H₄³⁺ as an even chain: a two-sided bound from Temple's inequality, with the next level bounded by Sturmians

An electron moves around these fixed nuclei, with positions (x, y, z) in bohr:
  1: charge 1 at (0, 0, −3.6)
  2: charge 1 at (0, 0, −1.2)
  3: charge 1 at (0, 0, 1.2)
  4: charge 1 at (0, 0, 3.6)
E is the ground-state energy. In atomic units, without the constant repulsion between the nuclei, H = −∇²/2 + V, where V is the sum over the nuclei of −(charge)/(distance from the nucleus). Write Δ for ∇².
A variational calculation with many Gaussians gives E ≈ −1.6220 (computed). It guides the search, but the proof does not rely on it. The task is to bound E from both sides, without a basis set. Proved bounds are rounded outwards at each step, and the window comes from the printed bounds.

Let E₁ be the next level among states that are even in x, y and z, as the lowest one is. On these states (H − E)(H − E₁) ≥ 0, as no level lies between. For a trial state with mean ⟨H⟩ < E₁ and variance σ² = ⟨H²⟩ − ⟨H⟩², that gives
  ⟨H⟩ − σ²/(E₁ − ⟨H⟩) ≤ E ≤ ⟨H⟩ (Temple's inequality).
E₁ may be replaced by a proved lower bound that is still above ⟨H⟩, but not by a variational estimate, which is too high. So first bound E₁ from below.

Let T = (k² − ∇²)/2. By the Birman–Schwinger principle, H has as many levels below −k²/2 as −kT⁻¹V has eigenvalues above k. For one nucleus of charge Z, that operator's eigenvalues are Z/n, and its eigenfunctions are the Sturmians of shell n, which are hydrogen-like orbitals that all have the exponent k. Keep the shells n ≤ N on each nucleus, and raise its other eigenvalues to Z/(N + 1). In the inner product ⟨f|T|g⟩, that gives
  −kT⁻¹V ≤ C + F,
where the number C is the sum of Z/(N + 1) over the nuclei, and F is the sum of Z(1/n − 1/(N + 1)) times the projection on each shell that is kept. F has finite rank, so its eigenvalues are those of a small matrix of the Sturmians' overlaps. These are polynomials times exponentials, such as (1 + kR) exp(−kR) for two 1s Sturmians a distance R apart. If C plus F's second largest eigenvalue on these states is at most k, then E₁ ≥ −k²/2. Each step tries one more shell on each group of nuclei, up to N = 3, and keeps the best if it gains enough. Here are the smallest such k, rounded up, as shells are added, where N is listed for the groups of nuclei {1, 4} and {2, 3}:
  N | size of the matrix | C | k | F's two largest eigenvalues | −k²/2, rounded down
  1, 1 | 2 | 2.000 | 2.5 | 0.514, 0.495 | −3.125
  2, 1 | 4 | 1.667 | 2.19 | 0.669, 0.519 | −2.399
  1, 2 | 4 | 1.667 | 2.18 | 0.696, 0.504 | −2.377 (kept)
  2, 2 | 6 | 1.333 | 2 | 0.733, 0.658 | −2.000 (kept)
  1, 3 | 8 | 1.500 | 2.03 | 0.820, 0.530 | −2.061
  3, 2 | 10 | 1.167 | 1.89 | 0.804, 0.718 | −1.787
  2, 3 | 10 | 1.167 | 1.87 | 0.867, 0.695 | −1.749 (kept)
  3, 3 | 14 | 1.000 | 1.78 | 0.937, 0.771 | −1.585 (kept)
At k = 1.78, the condition was verified in interval arithmetic, which proves E₁ ≥ −1.585.

Terms that are alike share a coefficient, and are written as sums:
  Σ is over all the nuclei
  Σ_A is over nuclei 1 and 4
  Σ_B is over nuclei 2 and 3
  Σ_K is over the pairs (1, 2) and (4, 3), 2.4 apart
  Σ_L is over the pair (2, 3), 2.4 apart
Inside a sum, a is the electron's distance from the first nucleus and b from the second. So |∇a| = 1 and Δa = 2/a, and c = ∇a·∇b is the cosine of the angle between the directions to the two nuclei. Also r² = x² + y² + z².

Now take ψ = P, with P a combination of Slater-like functions, so that Hψ = VP − ΔP/2. The variance is the mean square of Hψ/ψ − ⟨H⟩, the deviation of the local energy. The tables of regions show where that is large, but do not steer the search. Each round scans a fixed list of functions, with exponents and constants sized from the variational calculation, skipping any that are nearly combinations of those in use. Of the candidates that do not raise ⟨H⟩ too far, it keeps the one that gives the least σ². The others shown are sampled afterwards, favouring a low σ² or ⟨H⟩ but leaving out near-ties with the one kept. These rounds are only computed, and the last state is then treated rigorously.

Using the computed E, draw an exponent at random near 0.9√(−2E), and round it. Start with equal orbitals on all the nuclei, P = Σ(exp(−1.7a)).
Then ⟨H⟩ ≈ −1.382 and σ² ≈ 1.1. As ⟨H⟩ is above −1.585, this gives no lower bound yet.

Round 1. The variance comes from these regions:
  region | probability | share of σ² | mean deviation there
  within 1 of nucleus 1 or 4 | 29% | 49% | 0.5
  within 1 of nucleus 2 or 3 | 32% | 40% | 0.1
  in between | 36% | 10% | −0.5
  over 2 from every nucleus | 3% | 1% | −0.5
Some of the candidates have these Laplacians:
  f = Σ_K((a + b) exp(−0.85a − 0.85b)), Δf = Σ_K((2/a − 1.7(a + b)/a + 2/b − 1.7(a + b)/b − 3.4(1 + c) + 1.445(1 + c)(a + b)) exp(−0.85a − 0.85b)).
  f = Σ_K(ab exp(−1.5a − 1.5b)), Δf = Σ_K((2a/b + 2b/a − 6a − 6b + 2c + 4.5ab − 3ac − 3bc + 4.5abc) exp(−1.5a − 1.5b)).
  f = Σ_L((a + b) exp(−0.85a − 0.85b)), Δf = Σ_L((2/a − 1.7(a + b)/a + 2/b − 1.7(a + b)/b − 3.4(1 + c) + 1.445(1 + c)(a + b)) exp(−0.85a − 0.85b)).
  f = Σ_K((a² − b²) exp(−3a)), Δf = Σ_K((−18a + 6b²/a + 9a² − 9b² + 12bc) exp(−3a)).
  f = Σ_A(exp(−1.7a)), Δf = Σ_A((2.89 − 3.4/a) exp(−1.7a)).
With the coefficients that minimize σ² for each of the 81 candidates, the results include:
  function | its coefficient | ⟨H⟩ | σ²
  Σ_K((a + b) exp(−0.85a − 0.85b)) | 3.0 | −1.519 | 0.0437
  Σ_K(ab exp(−1.5a − 1.5b)) | 10 | −1.480 | 0.105
  Σ_L((a + b) exp(−0.85a − 0.85b)) | 5.1 | −1.591 | 0.0651
  Σ_K((a² − b²) exp(−3a)) | 0.065 | −1.451 | 0.693
  Σ_L(exp(−1.7b)/(3 + a) + exp(−1.7a)/(3 + b)) | 6.6 | −1.463 | 1.07
  Σ_A(exp(−1.7a)) | −0.51 | −1.461 | 1.07
Keep Σ_K((a + b) exp(−0.85a − 0.85b)). Rounded, P = Σ(exp(−1.7a)) + 3 Σ_K((a + b) exp(−0.85a − 0.85b)).
Then ⟨H⟩ ≈ −1.519 and σ² ≈ 0.044. As ⟨H⟩ is above −1.585, this gives no lower bound yet.

Round 2. The variance comes from these regions:
  region | probability | share of σ² | mean deviation there
  within 1 of nucleus 1 or 4 | 17% | 9% | 0.11
  within 1 of nucleus 2 or 3 | 20% | 33% | −0.23
  in between | 52% | 52% | 0.03
  over 2 from every nucleus | 11% | 6% | 0.07
Some of the candidates have these Laplacians:
  f = Σ_B(exp(−1.7a)/(3 + a)), Δf = Σ_B((−3.4/(a(3 + a)) + 2.89/(3 + a) − 2/(a(3 + a)²) + 3.4/(3 + a)² + 2/(3 + a)³) exp(−1.7a)).
  f = Σ_L(exp(−0.85a − 0.85b)), Δf = Σ_L((−1.7/a − 1.7/b + 1.445(1 + c)) exp(−0.85a − 0.85b)).
  f = Σ_L(exp(−0.34a − 1.36b) + exp(−1.36a − 0.34b)), Δf = Σ_L((−0.68/a − 2.72/b + 0.1156(17 + 8c)) exp(−0.34a − 1.36b) + (−2.72/a − 0.68/b + 0.1156(17 + 8c)) exp(−1.36a − 0.34b)).
  f = Σ_K((b − a) exp(−1.7b)), Δf = Σ_K((−2/a + 2/b − 3.4(b − a)/b + 3.4(c − 1) + 2.89(b − a)) exp(−1.7b)).
  f = exp(−1.7√(5 + r²)), Δf = (2.89r²/(5 + r²) + 1.7r²/((5 + r²)√(5 + r²)) − 5.1/√(5 + r²)) exp(−1.7√(5 + r²)).
With the coefficients that minimize σ² for each of the 80 candidates, the results include:
  function | its coefficient | ⟨H⟩ | σ²
  Σ_B(exp(−1.7a)/(3 + a)) | no gain (meaning under about 1%)
  Σ_L(exp(−0.85a − 0.85b)) | 8.0 | −1.591 | 0.0228
  Σ_L(exp(−0.34a − 1.36b) + exp(−1.36a − 0.34b)) | 6.3 | −1.595 | 0.0246
  Σ_K((b − a) exp(−1.7b)) | no gain
  exp(−1.7√(5 + r²)) | 19 | −1.566 | 0.0341
Keep Σ_L(exp(−0.85a − 0.85b)). Rounded, P = Σ(exp(−1.7a)) + 2.7 Σ_K((a + b) exp(−0.85a − 0.85b)) + 8 Σ_L(exp(−0.85a − 0.85b)).
Then ⟨H⟩ ≈ −1.5907 and σ² ≈ 0.023. Temple's correction is about 0.023/0.0057 ≈ 4.0.

Round 3. The variance comes from these regions:
  region | probability | share of σ² | mean deviation there
  within 1 of nucleus 1 or 4 | 11% | 19% | 0.15
  within 1 of nucleus 2 or 3 | 29% | 37% | −0.12
  in between | 51% | 36% | 0.02
  over 2 from every nucleus | 9% | 8% | 0.05
Some of the candidates have these Laplacians:
  f = Σ_K(exp(−0.34a − 1.36b)), Δf = Σ_K((−0.68/a − 2.72/b + 0.1156(17 + 8c)) exp(−0.34a − 1.36b)).
  f = Σ_A(exp(−1.7a)/(1 + a)), Δf = Σ_A((−3.4/(a(1 + a)) + 2.89/(1 + a) − 2/(a(1 + a)²) + 3.4/(1 + a)² + 2/(1 + a)³) exp(−1.7a)).
  f = Σ_L(b exp(−1.7a) + a exp(−1.7b)), Δf = Σ_L((2/b − 3.4b/a + 2.89b − 3.4c) exp(−1.7a) + (2/a − 3.4a/b + 2.89a − 3.4c) exp(−1.7b)).
  f = Σ_B(exp(−1.7a)), Δf = Σ_B((2.89 − 3.4/a) exp(−1.7a)).
With the coefficients that minimize σ² for each of the 79 candidates, the results include:
  function | its coefficient | ⟨H⟩ | σ²
  Σ_K(exp(−0.34a − 1.36b)) | 4.3 | −1.6133 | 0.0105
  exp(−1.7√(5 + r²)) | no gain
  Σ_A(exp(−1.7a)/(1 + a)) | −0.20 | −1.5948 | 0.0198
  Σ_L(b exp(−1.7a) + a exp(−1.7b)) | 0.52 | −1.6104 | 0.0136
  Σ_B(exp(−1.7a)) | 0.83 | −1.6033 | 0.0176
Keep Σ_K(exp(−0.34a − 1.36b)). Rounded, P = Σ(exp(−1.7a)) + 3.5 Σ_K((a + b) exp(−0.85a − 0.85b)) + 17 Σ_L(exp(−0.85a − 0.85b)) + 4 Σ_K(exp(−0.34a − 1.36b)).
Then ⟨H⟩ ≈ −1.6131 and σ² ≈ 0.011. Temple's correction is about 0.011/0.028 ≈ 0.39.

Round 4. The variance comes from these regions:
  region | probability | share of σ² | mean deviation there
  within 1 of nucleus 1 or 4 | 6% | 7% | 0.04
  within 1 of nucleus 2 or 3 | 36% | 27% | −0.02
  in between | 50% | 54% | 0.01
  over 2 from every nucleus | 8% | 12% | within ±0.005
Some of the candidates have these Laplacians:
  f = Σ_K(exp(−1.7b)/(1 + a)), Δf = Σ_K((−3.4/(b(1 + a)) + 2.89/(1 + a) − 2/(a(1 + a)²) + 3.4c/(1 + a)² + 2/(1 + a)³) exp(−1.7b)).
  f = Σ_K((a − b)² exp(−0.85a − 0.85b)), Δf = Σ_K((4(a − b)/a − 1.7(a − b)²/a − 4(a − b)/b − 1.7(a − b)²/b + 4(1 − c) + 1.445(1 + c)(a − b)²) exp(−0.85a − 0.85b)).
  f = Σ_L(exp(−0.85a − 0.85b)/(a + b)), Δf = Σ_L((−1.7/(a(a + b)) − 1.7/(b(a + b)) + 1.445(1 + c)/(a + b) − 2/(a(a + b)²) − 2/(b(a + b)²) + 3.4(1 + c)/(a + b)² + 4(1 + c)/(a + b)³) exp(−0.85a − 0.85b)).
  f = Σ_K((b² − a²) exp(−3b)), Δf = Σ_K((6a²/b − 18b − 9a² + 12ac + 9b²) exp(−3b)).
  f = Σ_A(a³ exp(−1.7a)), Δf = Σ_A((12a − 13.6a² + 2.89a³) exp(−1.7a)).
With the coefficients that minimize σ² for each of the 78 candidates, the results include:
  function | its coefficient | ⟨H⟩ | σ²
  Σ_L((a + b) exp(−0.85a − 0.85b)) | 4.4 | −1.6213 | 0.00195
  Σ_K(exp(−1.7b)/(1 + a)) | −8.2 | −1.6172 | 0.00647
  Σ_K((a − b)² exp(−0.85a − 0.85b)) | 2.0 | −1.6135 | 0.00976
  Σ_L(exp(−0.85a − 0.85b)/(a + b)) | −26 | −1.6202 | 0.00305
  Σ_K((b² − a²) exp(−3b)) | 0.059 | −1.6152 | 0.00773
  Σ_A(a³ exp(−1.7a)) | −0.060 | −1.6134 | 0.0104
Keep Σ_L((a + b) exp(−0.85a − 0.85b)). Rounded, P = Σ(exp(−1.7a)) + 2 Σ_K((a + b) exp(−0.85a − 0.85b)) + 10 Σ_L(exp(−0.85a − 0.85b)) + 5.7 Σ_K(exp(−0.34a − 1.36b)) + 4.4 Σ_L((a + b) exp(−0.85a − 0.85b)).
Then ⟨H⟩ ≈ −1.621 and σ² ≈ 0.0020. Temple's correction is about 0.0020/0.036 ≈ 0.056.

Round 5. The variance comes from these regions:
  region | probability | share of σ² | mean deviation there
  within 1 of nucleus 1 or 4 | 4% | 20% | −0.05
  within 1 of nucleus 2 or 3 | 37% | 43% | −0.018
  in between | 50% | 31% | 0.012
  over 2 from every nucleus | 9% | 6% | 0.027
Some of the candidates have these Laplacians:
  f = Σ_L(exp(−3a − 3b)), Δf = Σ_L((−6/a − 6/b + 18 + 18c) exp(−3a − 3b)).
  f = Σ_L(b² exp(−1.7a) + a² exp(−1.7b)), Δf = Σ_L((6 − 3.4b²/a + 2.89b² − 6.8bc) exp(−1.7a) + (6 − 3.4a²/b + 2.89a² − 6.8ac) exp(−1.7b)).
  f = z² exp(−3√(5 + r²)), Δf = (2 + 9r²z²/(5 + r²) + 3r²z²/((5 + r²)√(5 + r²)) − 21z²/√(5 + r²)) exp(−3√(5 + r²)).
  f = Σ_L((a² − b²) exp(−3a) + (b² − a²) exp(−3b)), Δf = Σ_L((−18a + 6b²/a + 9a² − 9b² + 12bc) exp(−3a) + (6a²/b − 18b − 9a² + 12ac + 9b²) exp(−3b)).
With the coefficients that minimize σ² for each of the 77 candidates, the results include:
  function | its coefficient | ⟨H⟩ | σ²
  Σ_L(exp(−3a − 3b)) | −31 | −1.62131 | 0.00193
  Σ_L(b² exp(−1.7a) + a² exp(−1.7b)) | −0.22 | −1.62171 | 8.46×10⁻⁴
  z² exp(−3√(5 + r²)) | 250 | −1.62169 | 9.75×10⁻⁴
  Σ_L((a² − b²) exp(−3a) + (b² − a²) exp(−3b)) | 0.041 | −1.62159 | 0.00135
Keep Σ_L(b² exp(−1.7a) + a² exp(−1.7b)). Rounded, P = Σ(exp(−1.7a)) + 2 Σ_K((a + b) exp(−0.85a − 0.85b)) + 6 Σ_L(exp(−0.85a − 0.85b)) + 9.5 Σ_K(exp(−0.34a − 1.36b)) + 4.6 Σ_L((a + b) exp(−0.85a − 0.85b)) − 0.22 Σ_L(b² exp(−1.7a) + a² exp(−1.7b)).
Then ⟨H⟩ ≈ −1.622 and σ² ≈ 8.7×10⁻⁴. Temple's correction is about 8.7×10⁻⁴/0.037 ≈ 0.024.

Round 6. The variance comes from these regions:
  region | probability | share of σ² | mean deviation there
  within 1 of nucleus 1 or 4 | 4% | 24% | −0.02
  within 1 of nucleus 2 or 3 | 38% | 33% | −0.003
  in between | 50% | 38% | 0.004
  over 2 from every nucleus | 8% | 5% | 0.004
Some of the candidates have these Laplacians:
  f = Σ_K(b exp(−1.7a)), Δf = Σ_K((2/b − 3.4b/a + 2.89b − 3.4c) exp(−1.7a)).
  f = Σ_A(exp(−1.7a)/(3 + a)), Δf = Σ_A((−3.4/(a(3 + a)) + 2.89/(3 + a) − 2/(a(3 + a)²) + 3.4/(3 + a)² + 2/(3 + a)³) exp(−1.7a)).
With the coefficients that minimize σ² for each of the 76 candidates, the results include:
  function | its coefficient | ⟨H⟩ | σ²
  Σ_K(b exp(−1.7a)) | −0.14 | −1.62180 | 4.91×10⁻⁴
  Σ_A(exp(−1.7a)/(3 + a)) | −0.74 | −1.62167 | 6.71×10⁻⁴
  Σ_K((a² − b²) exp(−3a)) | 0.022 | −1.62164 | 5.82×10⁻⁴
  Σ_A(exp(−1.7a)/(1 + a)) | −0.14 | −1.62165 | 6.83×10⁻⁴
Keep Σ_K(b exp(−1.7a)). Rounded, P = Σ(exp(−1.7a)) + 1.4 Σ_K((a + b) exp(−0.85a − 0.85b)) + 3.3 Σ_L(exp(−0.85a − 0.85b)) + 6 Σ_K(exp(−0.34a − 1.36b)) + 3.4 Σ_L((a + b) exp(−0.85a − 0.85b)) − 0.16 Σ_L(b² exp(−1.7a) + a² exp(−1.7b)) − 0.14 Σ_K(b exp(−1.7a)).
Then ⟨H⟩ ≈ −1.622 and σ² ≈ 5.0×10⁻⁴. Temple's correction is about 5.0×10⁻⁴/0.037 ≈ 0.014.
One more round still finds a gain, but only six rounds were planned, so stop here.

For the last state kept, integration with interval arithmetic on boxes, with separate bounds at the nuclei and far away, gives −1.6219 ≤ ⟨H⟩ ≤ −1.6216 and σ² ≤ 5.02×10⁻⁴. Temple's correction is at most 5.02×10⁻⁴/0.0366 ≤ 0.0138, which proves −1.6357 ≤ E ≤ −1.6216, a window of 0.014.